From DQ towards DQG, one inequality at a time: trans-difluorodiazene (FNNF) with N1–N2 at 1.8 Å, (6e, 5o)

The model geometry is planar C2h, with these bond lengths in Å: N1–F1, N2–F2 1.35; N1–N2 1.22. Angle: F1–N1–N2 107°. Dihedral: F1–N1–N2–F2 180°. From there N1–N2 is set to 1.8 Å, the pieces moving rigidly. H is the Coulomb Hamiltonian of 6 electrons in the 5 natural orbitals of a ¹Ag CASSCF/cc-pVDZ solution, with 13 inner orbitals (6 ag, 1 bg, 1 au, 5 bu) kept full. This finite model is defined by its integrals in double precision, and its lower bounds say nothing about the continuum.

Orbitals (C2h labels; main atomic weights):
1 (bu): mainly s; N 2s 82%, N 2p 15%
2 (ag): σ(N1–N2); N 2p 97%
3 (au): π(N1–N2); N 2p 96%
4 (bg): π*(N1–N2); N 2p 95%
5 (bu): σ*(N1–N2); N 2p 88%

The determinant Φ with occupations |22200⟩ lies at −307.3658 hartree. E is H's lowest singlet eigenvalue, in millihartree (mEh) from there, and −E will be called the correlation energy. Starting from the DQ lower bound, how much does each short violated inequality of type G buy?

Energy bounds are rounded outwards (lower ones down, upper ones up). The gaps and percentages that follow come from the printed numbers.

⟨H⟩ is linear in the one- and two-electron density matrices (the moments), so its minimum under conditions that every state obeys is a lower bound, here certified in interval arithmetic. The minimizing moments are called the optimum. With annihilators a, occupations n = a†a and their total N, ⟨B†B⟩ ≥ 0 for any linear combination B of monomials aa (D), a†a† (Q) or a†a (G). The moments are spin-invariant, and obey the sum rules ⟨X(N − 6)⟩ = ⟨XS_z⟩ = 0 for X = 1 or a†a.

Full CI (17 ¹Ag functions) gives a state Ψ with the leading weights |22200⟩ 0.726, |22020⟩ 0.160, |21111⟩ 0.045, |20202⟩ 0.039, |20022⟩ 0.025, |02220⟩ 0.0011 and occupations 1.995, 1.825, 1.582, 0.421, 0.178. Ψ proves E ≤ −216.07 and is numerically exact, so a lower bound's gap to that is its own slack. DQ gives E ≥ −755.8, a gap of 250% of the correlation energy, and DQG gives E ≥ −226.72 (4.9%, in 0.03 s). Each step below finds a few monomials that expose a violation in the last optimum, imposes the condition on all their combinations (a small block of its matrix), and minimizes again. Progress is given as a share of the way from DQ to DQG. Moments are uncertified, and those of the DQ optimum include the occupations 1.992, 1.369, 1.369, 0.633, 0.637.

Step 1. The optimum violates G on orbitals 2 [σ(N1–N2)], 3 [π(N1–N2)], 4 [π*(N1–N2)] and 5 [σ*(N1–N2)]. Take B₁ = a†₅↑a₂↑, B₂ = a†₃↑a₄↑ and B₃ = a†₃↓a₄↓.
rounded mean of | Ψ | DQ
B₁†B₁ = n₂↑(1−n₅↑) = n₂↑ − n₂↑n₅↑ | 0.901 | 0.682
B₂†B₂ = (1−n₃↑)n₄↑ = n₄↑ − n₃↑n₄↑ | 0.199 | 0.315
B₃†B₃ = (1−n₃↓)n₄↓ = n₄↓ − n₃↓n₄↓ | 0.199 | 0.315
B₁†B₂ = a†₂↑a₅↑a†₃↑a₄↑ = −a†₂↑a†₃↑a₅↑a₄↑ | −0.020 | −0.463
B₁†B₃ = a†₂↑a₅↑a†₃↓a₄↓ = −a†₂↑a†₃↓a₅↑a₄↓ | −0.116 | −0.468
B₂†B₃ = a†₄↑a₃↑a†₃↓a₄↓ = −a†₃↓a†₄↑a₄↓a₃↑ | 0.005 | 0.000
For B = B₁ + B₂ + B₃, the last column gives ⟨B†B⟩ = 0.682 + 0.315 + 0.315 − 2×0.463 − 2×0.468 + 2×0.000 = −0.550, against 1.037 in Ψ. Then E ≥ −751.3, up by 4.5, and 0.9% of the way.

Step 2. The optimum violates G on orbitals 2 [σ(N1–N2)], 3 [π(N1–N2)], 4 [π*(N1–N2)] and 5 [σ*(N1–N2)]. Take B₁ = a†₄↑a₃↑, B₂ = a†₃↓a₄↓ and B₃ = a†₂↑a₅↑.
rounded mean of | Ψ | after step 1
B₁†B₁ = n₃↑(1−n₄↑) = n₃↑ − n₃↑n₄↑ | 0.780 | 0.618
B₂†B₂ = (1−n₃↓)n₄↓ = n₄↓ − n₃↓n₄↓ | 0.199 | 0.381
B₃†B₃ = (1−n₂↑)n₅↑ = n₅↑ − n₂↑n₅↑ | 0.078 | 0.317
B₁†B₂ = a†₃↑a₄↑a†₃↓a₄↓ = a†₃↑a†₃↓a₄↓a₄↑ | −0.373 | −0.417
B₁†B₃ = a†₃↑a₄↑a†₂↑a₅↑ = −a†₂↑a†₃↑a₅↑a₄↑ | −0.020 | −0.370
B₂†B₃ = a†₄↓a₃↓a†₂↑a₅↑ = −a†₂↑a†₄↓a₅↑a₃↓ | 0.012 | −0.180
For B = B₁ + B₂ + B₃, the last column gives ⟨B†B⟩ = 0.618 + 0.381 + 0.317 − 2×0.417 − 2×0.370 − 2×0.180 = −0.618, against 0.295 in Ψ. Then E ≥ −726.4, up by 24.9, and 5.6% of the way.

Step 3. The optimum violates G on orbitals 2 [σ(N1–N2)], 3 [π(N1–N2)], 4 [π*(N1–N2)] and 5 [σ*(N1–N2)]. Take B₁ = a†₅↑a₄↓ and B₂ = a†₂↑a₃↓.
rounded mean of | Ψ | after step 2
B₁†B₁ = n₄↓(1−n₅↑) = n₄↓ − n₄↓n₅↑ | 0.162 | 0.029
B₂†B₂ = (1−n₂↑)n₃↓ = n₃↓ − n₂↑n₃↓ | 0.040 | −0.051
B₁†B₂ = a†₄↓a₅↑a†₂↑a₃↓ = a†₂↑a†₄↓a₅↑a₃↓ | −0.012 | 0.194
The last column's −0.051 for B₂ is already impossible, and the cross term makes it worse. For B = B₁ − B₂, ⟨B†B⟩ = 0.029 − 0.051 − 2×0.194 = −0.410, against 0.226 in Ψ. Then E ≥ −666.9, up by 59.5, and 17% of the way.

Step 4. The optimum violates G on orbitals 2 [σ(N1–N2)], 3 [π(N1–N2)], 4 [π*(N1–N2)] and 5 [σ*(N1–N2)]. Take B₁ = a†₅↓a₂↓, B₂ = a†₃↑a₄↑ and B₃ = a†₂↑a₅↑.
rounded mean of | Ψ | after step 3
B₁†B₁ = n₂↓(1−n₅↓) = n₂↓ − n₂↓n₅↓ | 0.901 | 0.624
B₂†B₂ = (1−n₃↑)n₄↑ = n₄↑ − n₃↑n₄↑ | 0.199 | 0.365
B₃†B₃ = (1−n₂↑)n₅↑ = n₅↑ − n₂↑n₅↑ | 0.078 | 0.359
B₁†B₂ = a†₂↓a₅↓a†₃↑a₄↑ = −a†₂↓a†₃↑a₅↓a₄↑ | −0.116 | −0.351
B₁†B₃ = a†₂↓a₅↓a†₂↑a₅↑ = a†₂↑a†₂↓a₅↓a₅↑ | −0.232 | −0.472
B₂†B₃ = a†₄↑a₃↑a†₂↑a₅↑ = −a†₂↑a†₄↑a₅↑a₃↑ | 0.069 | −0.239
For B = B₁ + B₂ + B₃, the last column gives ⟨B†B⟩ = 0.624 + 0.365 + 0.359 − 2×0.351 − 2×0.472 − 2×0.239 = −0.776, against 0.620 in Ψ. Then E ≥ −535.8, up by 131.1, and 42% of the way.

Step 5. The optimum violates G on orbitals 2 [σ(N1–N2)], 3 [π(N1–N2)], 4 [π*(N1–N2)] and 5 [σ*(N1–N2)]. Take B₁ = a†₅↑a₃↓ and B₂ = a†₂↑a₄↓.
rounded mean of | Ψ | after step 4
B₁†B₁ = n₃↓(1−n₅↑) = n₃↓ − n₃↓n₅↑ | 0.741 | 0.358
B₂†B₂ = (1−n₂↑)n₄↓ = n₄↓ − n₂↑n₄↓ | 0.039 | 0.037
B₁†B₂ = a†₃↓a₅↑a†₂↑a₄↓ = a†₂↑a†₃↓a₅↑a₄↓ | 0.116 | 0.377
In the last column the cross term's size exceeds the Cauchy–Schwarz limit √(0.358×0.037) = 0.115. For B = B₁ − B₂, ⟨B†B⟩ = 0.358 + 0.037 − 2×0.377 = −0.359, against 0.548 in Ψ. Then E ≥ −531.1, up by 4.7, and 42% of the way.

Step 6. The optimum violates G on orbitals 2 [σ(N1–N2)] and 3 [π(N1–N2)]. Take B₁ = a†₃↑a₂↓ and B₂ = a†₂↑a₃↓.
rounded mean of | Ψ | after step 5
B₁†B₁ = n₂↓(1−n₃↑) = n₂↓ − n₂↓n₃↑ | 0.162 | 0.164
B₂†B₂ = (1−n₂↑)n₃↓ = n₃↓ − n₂↑n₃↓ | 0.040 | 0.070
B₁†B₂ = a†₂↓a₃↑a†₂↑a₃↓ = −a†₂↑a†₂↓a₃↓a₃↑ | −0.014 | 0.262
In the last column the cross term's size exceeds the Cauchy–Schwarz limit √(0.164×0.070) = 0.107. For B = B₁ − B₂, ⟨B†B⟩ = 0.164 + 0.070 − 2×0.262 = −0.290, against 0.230 in Ψ. Then E ≥ −530.0, up by 1.1, and 43% of the way.

Step 7. The optimum violates G on orbitals 2 [σ(N1–N2)] and 3 [π(N1–N2)]. Take B₁ = a†₂↑a₂↓ and B₂ = a†₃↑a₃↓.
rounded mean of | Ψ | after step 6
B₁†B₁ = (1−n₂↑)n₂↓ = n₂↓ − n₂↑n₂↓ | 0.023 | 0.000
B₂†B₂ = (1−n₃↑)n₃↓ = n₃↓ − n₃↑n₃↓ | 0.023 | −0.001
B₁†B₂ = a†₂↓a₂↑a†₃↑a₃↓ = a†₂↓a†₃↑a₃↓a₂↑ | −0.022 | −0.041
The last column's −0.001 for B₂ is already impossible, and the cross term makes it worse. For B = B₁ + B₂, ⟨B†B⟩ = 0.000 − 0.001 − 2×0.041 = −0.083, against 0.002 in Ψ. Then E ≥ −527.3, up by 2.7, and 43% of the way.

Step 8. The optimum violates G on orbitals 2 [σ(N1–N2)], 3 [π(N1–N2)], 4 [π*(N1–N2)] and 5 [σ*(N1–N2)]. Take B₁ = a†₅↑a₄↓, B₂ = a†₃↑a₂↓ and B₃ = a†₄↑a₅↓.
rounded mean of | Ψ | after step 7
B₁†B₁ = n₄↓(1−n₅↑) = n₄↓ − n₄↓n₅↑ | 0.162 | 0.169
B₂†B₂ = n₂↓(1−n₃↑) = n₂↓ − n₂↓n₃↑ | 0.162 | 0.164
B₃†B₃ = (1−n₄↑)n₅↓ = n₅↓ − n₄↑n₅↓ | 0.041 | 0.100
B₁†B₂ = a†₄↓a₅↑a†₃↑a₂↓ = a†₃↑a†₄↓a₅↑a₂↓ | 0.001 | 0.000
B₁†B₃ = a†₄↓a₅↑a†₄↑a₅↓ = −a†₄↑a†₄↓a₅↓a₅↑ | −0.016 | 0.133
B₂†B₃ = a†₂↓a₃↑a†₄↑a₅↓ = a†₂↓a†₄↑a₅↓a₃↑ | −0.012 | 0.129
For B = B₁ + B₂ − 2B₃, the last column gives ⟨B†B⟩ = 0.169 + 0.164 + 4×0.100 + 2×0.000 − 4×0.133 − 4×0.129 = −0.315, against 0.602 in Ψ. Then E ≥ −525.9, up by 1.4, and 43% of the way.

Step 9. The optimum violates G on orbitals 2 [σ(N1–N2)], 3 [π(N1–N2)], 4 [π*(N1–N2)] and 5 [σ*(N1–N2)]. Take B₁ = a†₄↑a₂↓, B₂ = a†₅↑a₃↓ and B₃ = a†₃↑a₅↓.
rounded mean of | Ψ | after step 8
B₁†B₁ = n₂↓(1−n₄↑) = n₂↓ − n₂↓n₄↑ | 0.741 | 0.524
B₂†B₂ = n₃↓(1−n₅↑) = n₃↓ − n₃↓n₅↑ | 0.741 | 0.521
B₃†B₃ = (1−n₃↑)n₅↓ = n₅↓ − n₃↑n₅↓ | 0.039 | 0.218
B₁†B₂ = a†₂↓a₄↑a†₅↑a₃↓ = −a†₂↓a†₅↑a₄↑a₃↓ | 0.006 | 0.000
B₁†B₃ = a†₂↓a₄↑a†₃↑a₅↓ = a†₂↓a†₃↑a₅↓a₄↑ | 0.116 | 0.340
B₂†B₃ = a†₃↓a₅↑a†₃↑a₅↓ = −a†₃↑a†₃↓a₅↓a₅↑ | 0.026 | 0.279
For B = B₁ + B₂ − 2B₃, the last column gives ⟨B†B⟩ = 0.524 + 0.521 + 4×0.218 + 2×0.000 − 4×0.340 − 4×0.279 = −0.559, against 1.082 in Ψ. Then E ≥ −523.4, up by 2.5, and 44% of the way.

Step 10. The optimum violates G on orbitals 2 [σ(N1–N2)], 3 [π(N1–N2)], 4 [π*(N1–N2)] and 5 [σ*(N1–N2)]. Take B₁ = a†₄↑a₂↓, B₂ = a†₅↑a₃↓ and B₃ = a†₂↑a₄↓.
rounded mean of | Ψ | after step 9
B₁†B₁ = n₂↓(1−n₄↑) = n₂↓ − n₂↓n₄↑ | 0.741 | 0.521
B₂†B₂ = n₃↓(1−n₅↑) = n₃↓ − n₃↓n₅↑ | 0.741 | 0.516
B₃†B₃ = (1−n₂↑)n₄↓ = n₄↓ − n₂↑n₄↓ | 0.039 | 0.218
B₁†B₂ = a†₂↓a₄↑a†₅↑a₃↓ = −a†₂↓a†₅↑a₄↑a₃↓ | 0.006 | 0.000
B₁†B₃ = a†₂↓a₄↑a†₂↑a₄↓ = −a†₂↑a†₂↓a₄↓a₄↑ | 0.024 | 0.233
B₂†B₃ = a†₃↓a₅↑a†₂↑a₄↓ = a†₂↑a†₃↓a₅↑a₄↓ | 0.116 | 0.335
For B = B₁ + B₂ − 2B₃, the last column gives ⟨B†B⟩ = 0.521 + 0.516 + 4×0.218 + 2×0.000 − 4×0.233 − 4×0.335 = −0.363, against 1.090 in Ψ. Then E ≥ −519.2, up by 4.2, and 45% of the way.

Some later steps, taken in the same way:
step | type | the block's lowest eigenvalue | E ≥ | of the way | gap over −E
15 | G | −0.012 | −513.4 | 46% | 138%
20 | G | −0.0035 | −511.1 | 46% | 137%
30 | G | −0.00058 | −509.6 | 47% | 136%
32 | G | −0.00019 | −509.5 | 47% | 136%

At step 10, withdrawing the block of step 1, 2, 3, 4, 5, 6, 7, 8, 9 or 10 would cost under 0.1, 151.9, 0.6, 102.9, under 0.1, 3.3, 2.0, 5.7, 5.1 or 4.2 mEh. After step 32 the search finds nothing more to add. After step 32, the whole matrix still has an eigenvalue of −0.62 in G.